Ising model on the centred rectangular lattice, with J₁, J₂, J₃, J₅ and h

The infinite centred rectangular lattice consists of the integer points (x, y) with x + y even, with metric R² = x² + 2y². Each site has a spin σ = ±1, and H = Σ J σᵢσⱼ − Σ h σᵢ, counting each pair once, with couplings labelled by symmetry class.

class | R² | example | pairs per site
1 | 3 | (0,0) to (1,1) | 2
2 | 4 | (0,0) to (2,0) | 1
3 | 8 | (0,0) to (0,2) | 1
5 | 12 | (0,0) to (2,2) | 2

Bound the ground-state energy per site, E₀, for (J₁, J₂, J₃, J₅, h) = (5, 2, 4, 1, 6), (3, 2, 1, 1, 20), (5, 2, 3, 4, 13) and (5, 3, 2, 2, 1).

With spatial averages M = ⟨σ⟩ and C = ⟨σᵢσⱼ⟩, the energy per site is E = 2J₁C₁ + J₂C₂ + J₃C₃ + 2J₅C₅ − hM. An inequality that holds in every state of a small cluster can be averaged over all the cluster's symmetry images. That makes it a linear constraint on these moments in any configuration, periodic or not. Below, a, b, c, … are the values on a cluster's sites, in order, and brackets give the classes of their pairs. Each step adds a constraint that the last optimum violates, and minimizes E again. The steps were picked from a wider search, with the final certificate known.

For (5, 2, 4, 1, 6), E = −6M + 10C₁ + 2C₂ + 4C₃ + 2C₅. Term by term, E ≥ −24 at the moments (M, C₁, C₂, C₃, C₅) = (1, −1, −1, −1, −1).
On the pair a (0,0), b (0,2) [in class 3], L₁ = ⟨(1−a)(1−b)⟩ = 1 − 2M + C₃ ≥ 0. It was −2 at the last optimum; now linear programming gives E ≥ −18 at (0, −1, −1, −1, −1).
On the straight row a (0,0), b (1,1), c (2,2) [ab, bc in class 1; ac in 5], ⟨(a+b+c)²⟩ = 3 + 4C₁ + 2C₅ ≥ 1, as the sum is odd, so L₂ = 1 + 2C₁ + C₅ ≥ 0. It was −2; now E ≥ −14 at (0, −1, −1, −1, 1).
On (0,0), (2,0), (1,1) [ac, bc in 1; ab in 2], (a+b+c)² ≥ 1 gives L₃ = 1 + 2C₁ + C₂ ≥ 0. It was −2; now E ≥ −10 at (0, −1, 1, −1, 1).
On (0,0), (1,1), (0,2) [ab, bc in 1; ac in 3], (a+b+c)² ≥ 1 gives L₄ = 1 + 2C₁ + C₃ ≥ 0. It was −2; now E ≥ −8 at (1, −1, 1, 1, 1).
On (0,0), (1,1) [in class 1], L₅ = ⟨(1−a)(1−b)⟩ = 1 − 2M + C₁ ≥ 0. It was −2, but (1/3, −1/3, −1/3, −1/3, −1/3) still reaches −8.
On the rectangle a (0,0), b (2,0), c (0,2), d (2,2) [ab, cd in 2; ac, bd in 3; ad, bc in 5], ⟨(a+b+c+d−1)²⟩ = 5 − 8M + 4C₂ + 4C₃ + 4C₅ ≥ 1, so L₆ = 1 − 2M + C₂ + C₃ + C₅ ≥ 0. It was −2/3; now E ≥ −50/7 at (2/7, −3/7, −1/7, −1/7, −1/7).
On the rhombus a (1,−1), b (0,0), c (2,0), d (1,1) [ab, ac, bd, cd in 1; bc in 2; ad in 3], ⟨(a+b+c+d−1)²⟩ = 5 − 8M + 8C₁ + 2C₂ + 2C₃ ≥ 1, so L₇ = 2 − 4M + 4C₁ + C₂ + C₃ ≥ 0. It was −8/7; now E ≥ −6 at (1/4, −1/4, 1/2, −1/2, −1/2).
On a (0,0), b (2,0), c (1,1), d (0,2), e (2,2) [ac, bc, cd, ce in 1; ab, de in 2; ad, be in 3; ae, bd in 5], ⟨(a+b+2c+d+e−1)²⟩ = 9 − 12M + 16C₁ + 4C₂ + 4C₃ + 4C₅ ≥ 1, so L₈ = 2 − 3M + 4C₁ + C₂ + C₃ + C₅ ≥ 0. It was −1/4; now E ≥ −28/5 at (1/5, −1/5, 1/5, −3/5, −1/5).
The certificate is E + 28/5 = (1/5)L₁ + (9/5)L₄ + (2/5)L₆ + (8/5)L₈, in which no term is negative. From above, a search of periodic cells suggests σ = −1 only where 2x + y ≡ 0, 1 mod 5 (5-site cell). Per cell 6 of 10, 2 of 5, 4 of 5 and 6 of 10 pairs are antiparallel, which matches the optimum, so E₀ = −28/5.
Relative to the ordering energy (a uniformly random configuration’s energy minus this one’s), 28/5, the gap went 329%, 221%, 150%, 79%, 43%, 43%, 28%, 7.1%, 0, and dropping one constraint reopens it to 2.0% (L₁), 31% (L₄), 7.1% (L₆) or 7.1% (L₈). For general couplings the multipliers are (J₃ + 4J₅ + 2h − J₁ − 7J₂)/5 on L₁, (J₁ + 2J₂ + 4J₃ − 4J₅ − 2h)/5 on L₄, (6J₂ + 2J₃ − 2J₁ − 2J₅ − h)/5 on L₆, J₂ − 2J₅ on L₇ and (2J₁ − 6J₂ − 2J₃ + 12J₅ + h)/5 on L₈. Varying h alone, the proof holds for 11/2 ≤ h ≤ 8. Above 8 the structure is beaten by σ = −1 only where y ≡ 0 mod 3 (3-site cell), with moments (1/3, −1/3, 1, −1/3, −1/3).

For (3, 2, 1, 1, 20), E = −20M + 6C₁ + 2C₂ + C₃ + 2C₅. With L₁ to L₈, E ≥ −13 at (1, 1, −1, 1, 1).
On (0,0), (2,0) [in class 2], L₉ = ⟨(1−a)(1−b)⟩ = 1 − 2M + C₂ ≥ 0. It was −2, but (1, 1, 1, 1, −1) still reaches −13.
On (0,0), (2,2) [in class 5], L₁₀ = ⟨(1−a)(1−b)⟩ = 1 − 2M + C₅ ≥ 0. It was −2; now E ≥ −10 at (1/2, 0, 0, 0, 0).
On the sites of L₈, ⟨(a+b+c+d+e−2)²⟩ = 9 − 20M + 8C₁ + 4C₂ + 4C₃ + 4C₅ ≥ 1, so L₁₁ = 2 − 5M + 2C₁ + C₂ + C₃ + C₅ ≥ 0. It was −1/2; now E ≥ −49/5 at (3/5, 1/5, 1/5, 1/5, 1/5).
The certificate is E + 49/5 = (3/5)L₁ + (26/5)L₅ + (8/5)L₉ + (8/5)L₁₀ + (2/5)L₁₁. Take σ = −1 only where 2x + y ≡ 0 mod 5 (5-site cell). Per cell 4 of 10, 2 of 5, 2 of 5 and 4 of 10 pairs are antiparallel, which matches the optimum, so E₀ = −49/5.
Relative to the ordering energy, 49/5, the gap went 33%, 33%, 2.0%, 0, and dropping one constraint reopens it to 12% (L₁), 53% (L₅), 33% (L₉), 33% (L₁₀) or 2.0% (L₁₁). As C₂ = 1/5 − (2/5)L₁ − (4/5)L₅ + (3/5)L₉ − (2/5)L₁₀ + (2/5)L₁₁, any configuration within ε of E₀ has 1/5 − (2/3)ε ≤ C₂ ≤ 1/5 + ε.

For (5, 2, 3, 4, 13), E = −13M + 10C₁ + 2C₂ + 3C₃ + 8C₅. With L₁ to L₁₁, E ≥ −10 at (1/5, −1/5, 3/5, −3/5, −3/5).
On a (1,−1), b (0,0), c (2,0), d (−1,1), e (1,1), f (0,2), g (2,2), add these lines, whose means follow the arrows:
  −(a + b + c + d + e + f) → −6M
  ab + ac + bd + be + ce + df + ef → 7C₁
  bc + de → 2C₂
  ae + bf → 2C₃
  2ad + cf → 3C₅
  cd − dg → 0, in a further class 4, with R² = 11
  af − ag → 0, in a further class 7, with R² = 19
Over 2⁷ states the least sum is −4, so L₁₂ = 4 − 6M + 7C₁ + 2C₂ + 2C₃ + 3C₅ ≥ 0. It was −2/5; now E ≥ −68/7 at (1/7, −1/7, 5/7, −5/7, −5/7).
On a (0,−2), b (−1,−1), c (−2,0), d (0,0), e (2,0), f (1,1), g (0,2), add:
  −(c + e) − 2(a + b + d + f + g) → −12M
  2(ab + bd + df + fg) → 8C₁
  cd + de → 2C₂
  2(ad + dg) → 4C₃
  2bf + ac + ae + cg + eg → 6C₅
Over 2⁷ states the least sum is −8, so L₁₃ = 4 − 6M + 4C₁ + C₂ + 2C₃ + 3C₅ ≥ 0. It was −2/7; now E ≥ −66/7 at (1/7, −1/7, 3/7, −3/7, −5/7).
The certificate is E + 66/7 = (3/2)L₂ + (1/7)L₆ + (29/14)L₁₀ + (3/7)L₁₂ + L₁₃. Take σ = −1 only where 7x − y ≡ 0, 2, 6, 10, 20, 24 mod 28 (14-site cell). Per cell 16 of 28, 4 of 14, 10 of 14 and 24 of 28 pairs are antiparallel, which matches the optimum, so E₀ = −66/7.
Relative to the ordering energy, 66/7, the gap went 6.1%, 3.0%, 0, and dropping one constraint reopens it to 9.6% (L₂), 0.76% (L₆), 17% (L₁₀), 1.8% (L₁₂) or 3.0% (L₁₃). The simpler choice of σ = −1 only where y ≡ 0 mod 3 (3-site cell) has moments (1/3, −1/3, 1, −1/3, −1/3), so the certificate's nonzero term is L₆ = 2/3, and it lies (1/7)·(2/3) = 2/21 above the lower bound.

For (5, 3, 2, 2, 1), E = −M + 10C₁ + 3C₂ + 2C₃ + 4C₅. With L₁ to L₁₃, E ≥ −8 at (−1, 0, −1, −1, −1).
On (0,0), (2,0), (0,2) [ab in 2; ac in 3; bc in 5], (a+b+c)² ≥ 1 gives L₁₄ = 1 + C₂ + C₃ + C₅ ≥ 0. It was −2; now E ≥ −56/9 at (−1/9, −1/3, −1/3, −1/3, −1/3).
On the sites of L₈, ⟨(a+b+c+d+e)²⟩ = 5 + 8C₁ + 4C₂ + 4C₃ + 4C₅ ≥ 1, so L₁₅ = 1 + 2C₁ + C₂ + C₃ + C₅ ≥ 0. It was −2/3; now E ≥ −36/7 at (1/7, −1/7, −5/7, 5/7, −5/7).
On a (−4,0), b (−2,0), c (0,0), d (2,0), e (4,0), f (−3,1), g (−1,1), k (1,1), l (3,1), m (−4,2), o (−2,2), p (0,2), r (2,2), s (4,2), add:
  −(a + e + m + s) − 2(b + c + d + o + p + r) → −16M
  4(bg + cg + ck + dk + go + gp + kp + kr) + 2(bf + dl + fo + lr) + af + el + fm + ls → 44C₁
  2(bc + cd + fg + gk + kl + op + pr) + ab + de + mo + rs → 18C₂
  2(bo + cp + dr) → 6C₃
  2(bp + co + cr + dp) + ao + bm + ds + er → 12C₅
Over 2¹⁴ states the least sum is −24, so L₁₆ = 12 − 8M + 22C₁ + 9C₂ + 3C₃ + 6C₅ ≥ 0. It was −6/7; now E ≥ −56/11 at (1/11, −4/11, −3/11, 3/11, −3/11).
On a (0,−2), b (2,−2), c (−1,−1), d (1,−1), e (3,−1), f (−2,0), g (0,0), k (2,0), l (4,0), m (−1,1), o (1,1), p (3,1), r (0,2), s (2,2), add:
  −(a + b + d + f + l + o + r + s) − 2(g + k) → −12M
  3(dg + dk + go + ko) + 2(ad + bd + or + os) + ac + be + cf + cg + ek + el + fm + gm + kp + lp + mr + ps → 32C₁
  3gk + ab + cd + de + fg + kl + mo + op + rs → 11C₂
  ag + bk + do + gr + ks → 5C₃
  af + ak + bg + bl + fr + gs + kr + ls → 8C₅
Over 2¹⁴ states the least sum is −16, so L₁₇ = 16 − 12M + 32C₁ + 11C₂ + 5C₃ + 8C₅ ≥ 0. It was −6/11; now E ≥ −71/14 at (1/14, −2/7, −3/7, 3/7, −3/7).
The certificate is E + 71/14 = (47/28)L₂ + (5/14)L₃ + (45/28)L₁₅ + (1/14)L₁₆ + (1/28)L₁₇. Take σ = −1 only where x ≡ 0, 1 mod 4 (4-site cell). Per cell 4 of 8, 4 of 4, 0 of 4 and 8 of 8 pairs are antiparallel, and the moments are (0, 0, −1, 1, −1), so −71/14 ≤ E₀ ≤ −5. The gap, (1/28)·2 = 1/14, comes from L₁₇ = 2. The search did not close it.
Relative to the ordering energy, 5, the gap went 60%, 24%, 2.9%, 1.8%, 1.4%, and dropping one constraint widens it to 67% (L₂), 13% (L₃), 22% (L₁₅), 2.5% (L₁₆) or 1.8% (L₁₇). The simpler choice of σ = −1 only where x ≡ 0 mod 3 (3-site cell) has moments (1/3, −1/3, −1/3, 1, −1/3), so the certificate's nonzero term is L₁₅ = 2/3, and it lies (45/28)·(2/3) = 15/14 above the lower bound.

The searches whose results were kept took 2 s.